Shifting the density of three strictly correlated atoms on 8 sites of a simple cubic lattice

A finite lattice model has three atoms, at most one per site. The sites are A (0,0,0), B (0,1,0), C (0,1,1), D (2,0,0), E (3,0,0), F (2,0,1), G (3,0,1), H (3,0,2). The soft-core pair energy 200/(1 + r⁶/8) is rounded to w = 178, 100, 22, 12, 7, 2, 2, 1, 1, 1 at squared distances r² = 1, 2, 4, 5, 6, 9, 10, 11, 13, 14. For 0 ≤ x ≤ 0.6 the mean occupations are ρ = A 0.9 − x, B 0.9 − x, C 0.6 − x, D 0.2 + x, E 0.2, F 0.2, G x, H x. A plan is a mixture of configurations (lists of occupied sites) with these means, and V(x) is the least mean repulsion of any plan.

The pair energies are
    B   C  D   E   F   G   H
A 178 100 22   2  12   2   1
B     178 12   2   7   1   1
C          7   1  12   2   1
D            178 178 100  12
E                100 178  22
F                    178 100
G                        178

Lower bounds. For a potential u on the sites, let c be the least of repulsion minus summed u over the 56 configurations. Averaging over a plan gives V(x) ≥ c + Σ u_i ρ_i(x), a line of slope u_D + u_G + u_H − u_A − u_B − u_C. Each u below is optimal at the stated x, and a configuration that attains c is in brackets.
1. At x = 0, u = (287, 355, 276, 28, 2, 17, 1, 0) has c = 456 − 918 = −462 (ABC) and Σuρ = 752.8 − 889x, so V ≥ 290.8 − 889x.
2. At x = 0.6, u = (15, 4, 0, 144, 134, 212, 270, 181) has c = 124 − 429 = −305 (ADG) and Σuρ = 115.1 + 576x, so V ≥ −189.9 + 576x.
3. Lines 1 and 2 cross at x ≈ 0.33, where u = (180, 170, 93, 112, 87, 104, 88, 0) has c = 197 − 454 = −257 (ABF) and Σuρ = 431.4 − 243x, so V ≥ 174.4 − 243x.
4. Lines 1 and 3 cross at x ≈ 0.18, where u = (183, 251, 172, 28, 2, 17, 1, 0) has c = 182 − 436 = −254 (ABE) and Σuρ = 503.2 − 577x, so V ≥ 249.2 − 577x.
5. Lines 2 and 3 cross at x ≈ 0.44, where u = (16, 6, 1, 20, 10, 89, 88, 0) has c = 104 − 105 = −1 (ACG) and Σuρ = 44.2 + 85x, so V ≥ 43.2 + 85x.
6. Lines 3 and 4 cross at x ≈ 0.22, where u = (181, 249, 172, 113, 87, 104, 88, 0) has c = 197 − 534 = −337 (ABF) and Σuρ = 551 − 401x, so V ≥ 214 − 401x.
7. Lines 2 and 5 cross at x ≈ 0.47, where u = (15, 5, 0, 143, 133, 212, 211, 123) has c = 35 − 281 = −246 (ADH) and Σuρ = 115.6 + 457x, so V ≥ −130.4 + 457x.
8. Lines 3 and 6 cross at x ≈ 0.25, where u = (181, 171, 94, 113, 87, 104, 88, 0) has c = 197 − 456 = −259 (ABF) and Σuρ = 434 − 245x, so V ≥ 175 − 245x.

Upper bounds. At both ends, and wherever the highest line changes, a plan attains it:
x = 0: 0.4 ABC + 0.2 ABE + 0.2 ABF + 0.1 ACD + 0.1 BCD costs 0.4·456 + 0.2·182 + 0.2·197 + 0.1·129 + 0.1·197 = 290.8.
Lines 1 and 4, x = 41.6/312 = 2/15: 7/30 BCD + 0.2 ABF + 2/15 ABG + 2/15 ABH + 2/15 ACE + 0.1 ACD + 1/15 ABE costs (7/30)·197 + 0.2·197 + (2/15)·181 + (2/15)·180 + (2/15)·103 + 0.1·129 + (1/15)·182 = 2584/15.
Lines 4 and 6, x = 35.2/176 = 0.2: 0.2 ABF + 0.2 ABG + 0.2 ACE + 0.2 BDH + 0.1 ACD + 0.1 BCD costs 0.2·197 + 0.2·181 + 0.2·103 + 0.2·25 + 0.1·129 + 0.1·197 = 133.8.
Lines 6 and 8, x = 39/156 = 0.25: 0.25 BDH + 0.2 ABF + 0.2 ACE + 0.1 ABG + 0.1 ACD + 0.1 BDG + 0.05 ACG costs 0.25·25 + 0.2·197 + 0.2·103 + 0.1·181 + 0.1·129 + 0.1·113 + 0.05·104 = 113.75.
Lines 8 and 3, x = 0.6/2 = 0.3: 0.2 ABF + 0.2 ACE + 0.2 BDG + 0.2 BDH + 0.1 ACG + 0.1 ADH costs 0.2·197 + 0.2·103 + 0.2·113 + 0.2·25 + 0.1·104 + 0.1·35 = 101.5.
Lines 3 and 5, x = 131.2/328 = 0.4: 0.3 BDH + 0.2 ACG + 0.2 AEF + 0.2 BDG + 0.1 ADH costs 0.3·25 + 0.2·104 + 0.2·114 + 0.2·113 + 0.1·35 = 77.2.
Lines 5 and 7, x = 173.6/372 = 7/15: 1/3 BDG + 2/15 AEH + 2/15 AFG + 2/15 CDH + 0.1 ADH + 0.1 BDH + 1/15 AEF costs (1/3)·113 + (2/15)·25 + (2/15)·192 + (2/15)·20 + 0.1·35 + 0.1·25 + (1/15)·114 = 1243/15.
Lines 7 and 2, x = 59.5/119 = 0.5: 0.4 BDG + 0.2 ADH + 0.1 AEH + 0.1 AFG + 0.1 CDH + 0.1 EFH costs 0.4·113 + 0.2·35 + 0.1·25 + 0.1·192 + 0.1·20 + 0.1·222 = 98.1.
x = 0.6: 0.3 BDG + 0.2 ADH + 0.2 DGH + 0.2 EFH + 0.1 ADG costs 0.3·113 + 0.2·35 + 0.2·290 + 0.2·222 + 0.1·124 = 155.7.
Mixing neighbouring plans attains it in between, so V is exact throughout. Its greatest sag below its end-to-end chord is 123.53, and relative to that the largest gap was 77% with 2 lines, 12% with 3 or 4, 3.4% with 5, 2.4% with 6 and 0.080% with 7.

At a kink two potentials are optimal, so their difference stops a combination of counts n from fluctuating:
x | slope | in every optimal plan
2/15 | −889 → −577 | n(ABC) = 2
0.2 | −577 → −401 | 89n(FG) + 87n(DE) + 2n(CH) = 89, and also n(ABCH) = 2
0.25 | −401 → −245 | n(BC) = 1
0.3 | −245 → −243 | n(EFGH) = 1
0.4 | −243 → 85 | 164n(GH) + 149n(F) + 87n(E) + 72n(CD) = 236, and also n(AB) = 1
7/15 | 85 → 457 | n(ABC) = 1
0.5 | 457 → 576 | 59n(G) + 58n(H) + n(DE) − n(B) = 59, and also n(GH) = 1
For any bias b between 85 and 457, V(x) − bx is least at x = 7/15.